Charge transfer with three strictly correlated electrons on 5 sites of a triangular lattice

A finite lattice model has three electrons, at most one per site. Along two unit vectors at 60°, the sites are A (1,0), B (0,1), C (3,0), D (4,0), E (5,0):

   A   C D E
  B

The Coulomb pair energy 36/r is rounded to w = 36, 18, 14, 12, 10, 9, 8 at squared distances r² = 1, 4, 7, 9, 13, 16, 21. For 0 ≤ x ≤ 0.8 the mean occupations are ρ = A 0.2 + x, B 0.1 + x, C 0.9 − x, D 1 − x, E 0.8. A plan is a mixture of configurations (lists of occupied sites) with these means, and V(x) is the least mean repulsion of any plan.

The pair energies are
   B  C  D  E
A 36 18 12  9
B    14 10  8
C       36 18
D          36

Lower bounds. For a potential u on the sites, let c be the least of repulsion minus summed u over the 10 configurations. Averaging over a plan gives V(x) ≥ c + Σ u_i ρ_i(x), a line of slope u_A + u_B − u_C − u_D. Each u below is optimal at the stated x, and a configuration that attains c is in brackets.
1. At x = 0, u = (6, 0, 39, 51, 30) has c = 66 − 96 = −30 (ACD) and Σuρ = 111.3 − 84x, so V ≥ 81.3 − 84x.
2. At x = 0.8, u = (13, 8, 0, 12, 7) has c = 58 − 33 = 25 (ABD) and Σuρ = 21 + 9x, so V ≥ 46 + 9x.
3. Lines 1 and 2 cross at x ≈ 0.38, where u = (6, 1, 8, 20, 0) has c = 58 − 27 = 31 (ABD) and Σuρ = 28.5 − 21x, so V ≥ 59.5 − 21x.
4. Lines 1 and 3 cross at x ≈ 0.35, where u = (5, 0, 38, 50, 30) has c = 45 − 73 = −28 (ACE) and Σuρ = 109.2 − 83x, so V ≥ 81.2 − 83x.

Upper bounds. At both ends, and wherever the highest line changes, a plan attains it:
x = 0: 0.7 CDE + 0.1 ACD + 0.1 ADE + 0.1 BCD costs 0.7·90 + 0.1·66 + 0.1·57 + 0.1·60 = 81.3.
Lines 1 and 4, x = 0.1: 0.5 CDE + 0.2 ADE + 0.2 BCD + 0.1 ACE costs 0.5·90 + 0.2·57 + 0.2·60 + 0.1·45 = 72.9.
Lines 4 and 3, x = 21.7/62 = 0.35: 0.45 ADE + 0.25 BCE + 0.2 BCD + 0.1 ACE costs 0.45·57 + 0.25·40 + 0.2·60 + 0.1·45 = 52.15.
Lines 3 and 2, x = 13.5/30 = 0.45: 0.35 ADE + 0.35 BCE + 0.2 ABD + 0.1 ACE costs 0.35·57 + 0.35·40 + 0.2·58 + 0.1·45 = 50.05.
x = 0.8: 0.7 ABE + 0.2 ABD + 0.1 ACE costs 0.7·53 + 0.2·58 + 0.1·45 = 53.2.
Mixing neighbouring plans attains it in between, so V is exact throughout. Its greatest sag below its end-to-end chord is 16.86, and relative to that the largest gap was 13% with 2 lines and 1.5% with 3.

At a kink two potentials are optimal, so their difference stops a combination of counts n from fluctuating:
x | slope | in every optimal plan
0.1 | −84 → −83 | n(BE) = 1
0.35 | −83 → −21 | n(AB) = 1
0.45 | −21 → 9 | n(CD) = 1
For any bias b between −83 and −21, V(x) − bx is least at x = 0.35.